9 repelling beads joined by 10 springs into two beads bridged by strands of 1, 4 and 5 springs

Classical beads a to i move in three dimensions. Each of the springs ab, ae, bc, bi, cd, cf, de, fg, gh, hi has the energy r²/2, and each of the 36 pairs of beads adds 1/r, r being their distance. Springs can cross. Enclose the lowest energy E₀.

Bounds are rounded outwards (lower ones down, upper ones up), the best c down, and energies in other dimensions up. Gaps come from the printed bounds.

For any w > 0, 1/r ≥ m(w) − wr²/2 with m = (3/2)w^(1/3), and equality at w = 1/r³. Giving each pair a weight w leaves Σ m(w) plus a quadratic form in the positions, with the matrix Ω = L − L(w), where L is the springs' graph Laplacian and L(w) that of the weights. So Ω ⪰ 0 proves E₀ ≥ Σ m(w).

Equal weights. The degrees are 2, 3, 3, 2, 2, 2, 2, 2, 2, and det(λ − L) = λ(λ − 1)(λ − 3)(λ³ − 6λ² + 9λ − 3)(λ³ − 10λ² + 31λ − 29). Its lowest nonzero root, 0.46791, must cover the eigenvalue 9w of L(w), so w = 0.05199 and E₀ ≥ 20.15.

Paths. There are 10, 13, 9, 4 pairs at graph distances D = 1, 2, 3, 4. Try w = c/D³. By Cauchy–Schwarz a pair's r² is at most D times the sum of r² along a shortest path, so it loads each spring there by c/D², shared equally among such paths. The loads, divided by c, are
bc: 1 + 4/4 + (7/2)/9 + 1/16 = 2.4514
bi cf: 1 + 3/4 + (9/2)/9 + 2/16 = 2.375
ab cd: 1 + 3/4 + 3/9 + 2/16 = 2.2083
fg hi: 1 + 2/4 + (5/2)/9 + 2/16 = 1.9028
gh: 1 + 2/4 + (3/2)/9 + 1/16 = 1.7292
ae de: 1 + 2/4 + 1/9 + 1/16 = 1.6736
Loads up to 1 keep Ω ⪰ 0, so c ≈ 0.4079. The unrounded c gives m ≈ 1.1125, 0.5562, 0.3708, 0.2781 and E₀ ≥ 22.80. Testing Ω directly allows c = 0.52, for 24.72.

Free weights. E is convex in the Gram matrix of the beads, so its minimum in 8 dimensions is easy to find, and its unrounded distances give the best w, here rounded down.
pairs | D | r | w | m
ab cd | 1 | 1.350 | 0.406 | 1.1107
ae de | 1 | 1.200 | 0.579 | 1.2502
bc | 1 | 1.412 | 0.354 | 1.0611
bi cf | 1 | 1.405 | 0.36 | 1.0671
fg hi | 1 | 1.266 | 0.492 | 1.1842
gh | 1 | 1.227 | 0.541 | 1.2222
ac bd | 2 | 2.113 | 0.105 | 0.7077
ad | 2 | 1.870 | 0.152 | 0.8005
ai df | 2 | 2.660 | 0.0531 | 0.5638
be ce | 2 | 2.199 | 0.094 | 0.6820
bf ci | 2 | 2.314 | 0.0807 | 0.6482
bh cg | 2 | 2.443 | 0.0686 | 0.6140
fh gi | 2 | 2.130 | 0.103 | 0.7031
af di | 3 | 3.399 | 0.0254 | 0.4409
ah dg | 3 | 3.785 | 0.0184 | 0.3960
bg ch | 3 | 2.775 | 0.0468 | 0.5406
ef ei | 3 | 3.603 | 0.0213 | 0.4158
fi | 3 | 2.393 | 0.073 | 0.6269
ag dh | 4 | 4.077 | 0.0147 | 0.3674
eg eh | 4 | 4.564 | 0.0105 | 0.3285
Ω has the diagonal 0.646, 1.485, 1.485, 0.646, 0.59, 0.792, 0.705, 0.705, 0.792, and exact elimination finds only the positive pivots 0.646, 0.939, 1.15, 0.350, 0.05, 0.158, 0.01, 0.01. So E₀ ≥ 25.751. Weights of 14 digits (<0.01 s) give 25.768118, and with the best of 150 descents in 3D,
25.768118 ≤ E₀ ≤ 25.768119.

Relative to the upper bound, the gap is 22% with equal weights, 12% with paths, 4.1% with the best c and under 0.0001% with free weights. The relaxed optimum spans 2 dimensions (numerically), with Σx² = 22.4, 6.36 along its principal axes. In a ground state the form ½ Σ Ω_ij x_i·x_j of the 14-digit weights can't exceed their gap, 1×10⁻⁶. Past its lowest 3, the eigenvalues of that Ω exceed 0.36, so the squared distances from a plane sum to at most 6×10⁻⁶. In 1D the best found is 31.855.